A particle in a wavy disc with the harmonics 4 and 6

A hard wall follows (0.6ρ cos t, ρ sin t), with ρ = 1 − 0.05 cos 4t + 0.02 cos 6t. Bound the lowest eigenvalue λ of the continuum −∇² inside.

Bounds, including those on the sums u and v, are rounded outwards (lower ones down, upper ones up). Percentages come from the printed bounds.

The area is 0.60087π, so Faber–Krahn gives λ ≥ 9.624. In polar coordinates, these two sums solve −∇²ψ = k²ψ exactly, for k = 3.3 and 3.34:

u = J₀(3.3r) − 0.79 J₂(3.3r) cos 2θ − 0.16 J₄(3.3r) cos 4θ + 3.3 J₆(3.3r) cos 6θ
v = J₀(3.34r) − 0.76 J₂(3.34r) cos 2θ − 0.23 J₄(3.34r) cos 4θ + 3.2 J₆(3.34r) cos 6θ

Along the part of the wall that symmetry doesn't repeat, with each term rounded to three decimals and left out if that gives zero:

t | r, θ | u on the wall | v on the wall
0° | 0.582, 0.0° | 0.270 − 0.264 − 0.005 + 0.003 = 0.004 | 0.256 − 0.258 − 0.007 + 0.003 = −0.006
7.5° | 0.591, 12.4° | 0.252 − 0.245 − 0.003 + 0.001 = 0.005 | 0.238 − 0.240 − 0.005 + 0.001 = −0.006
15° | 0.619, 24.1° | 0.200 − 0.191 + 0.001 − 0.004 = 0.006 | 0.185 − 0.186 + 0.001 − 0.004 = −0.004
22.5° | 0.664, 34.6° | 0.115 − 0.110 + 0.006 − 0.006 = 0.005 | 0.100 − 0.107 + 0.008 − 0.006 = −0.005
30° | 0.725, 43.9° | 0.007 − 0.013 + 0.010 − 0.001 = 0.003 | −0.008 − 0.013 + 0.015 − 0.001 = −0.007
37.5° | 0.795, 52.0° | −0.108 + 0.088 + 0.012 + 0.012 = 0.004 | −0.123 + 0.085 + 0.018 + 0.013 = −0.007
45° | 0.866, 59.0° | −0.208 + 0.179 + 0.010 + 0.029 = 0.010 | −0.221 + 0.173 + 0.015 + 0.030 = −0.003
52.5° | 0.924, 65.3° | −0.276 + 0.250 + 0.003 + 0.035 = 0.012 | −0.287 + 0.240 + 0.005 + 0.036 = −0.006
60° | 0.958, 70.9° | −0.310 + 0.301 − 0.006 + 0.021 = 0.006 | −0.320 + 0.289 − 0.009 + 0.021 = −0.019
67.5° | 0.965, 76.0° | −0.316 + 0.338 − 0.014 − 0.006 = 0.002 | −0.326 + 0.324 − 0.021 − 0.006 = −0.029
75° | 0.954, 80.9° | −0.306 + 0.364 − 0.020 − 0.028 = 0.010 | −0.316 + 0.349 − 0.029 − 0.029 = −0.025
82.5° | 0.937, 85.5° | −0.290 + 0.379 − 0.022 − 0.039 = 0.028 | −0.301 + 0.365 − 0.033 − 0.041 = −0.010
90° | 0.930, 90.0° | −0.283 + 0.384 − 0.023 − 0.042 = 0.036 | −0.294 + 0.369 − 0.034 − 0.044 = −0.003

A fine grid with a bound on the second derivative proves u ≥ 0.0015 and v ≤ −0.0019 on the whole wall. As v(0) = 1, a nodal domain of v lies inside, so λ ≤ 3.34² = 11.1556. If u were negative somewhere inside, that nodal domain would have the level 3.3², and so by Faber–Krahn an area of at least 0.5310π. For r ≤ 0.3, |Jₘ(x)| ≤ (x/2)ᵐ/m! gives u ≥ J₀(0.99) − 0.098 > 0. The remaining area 0.51087π is too small. So u is positive, and by Barta λ ≥ 3.3² = 10.89. Linear programs for the coefficients, which must leave a margin for the gaps in the grid, give:

highest order | lower | upper | gap/upper | time
0 | 6.1 | 17.1 | 64% | 0.2 s
2 | 10.6 | 11.8 | 10% | 0.2 s
4 | 10.68 | 11.34 | 5.8% | 0.2 s
8 | 10.93 | 11.10 | 1.5% | 0.3 s
14 | 11.005 | 11.037 | 0.29% | 0.5 s
22 | 11.0169 | 11.0249 | 0.073% | 1.0 s
34 | 11.0194 | 11.0225 | 0.028% | 1.5 s

The best lower bound, 11.0194, beats Faber–Krahn by 14%.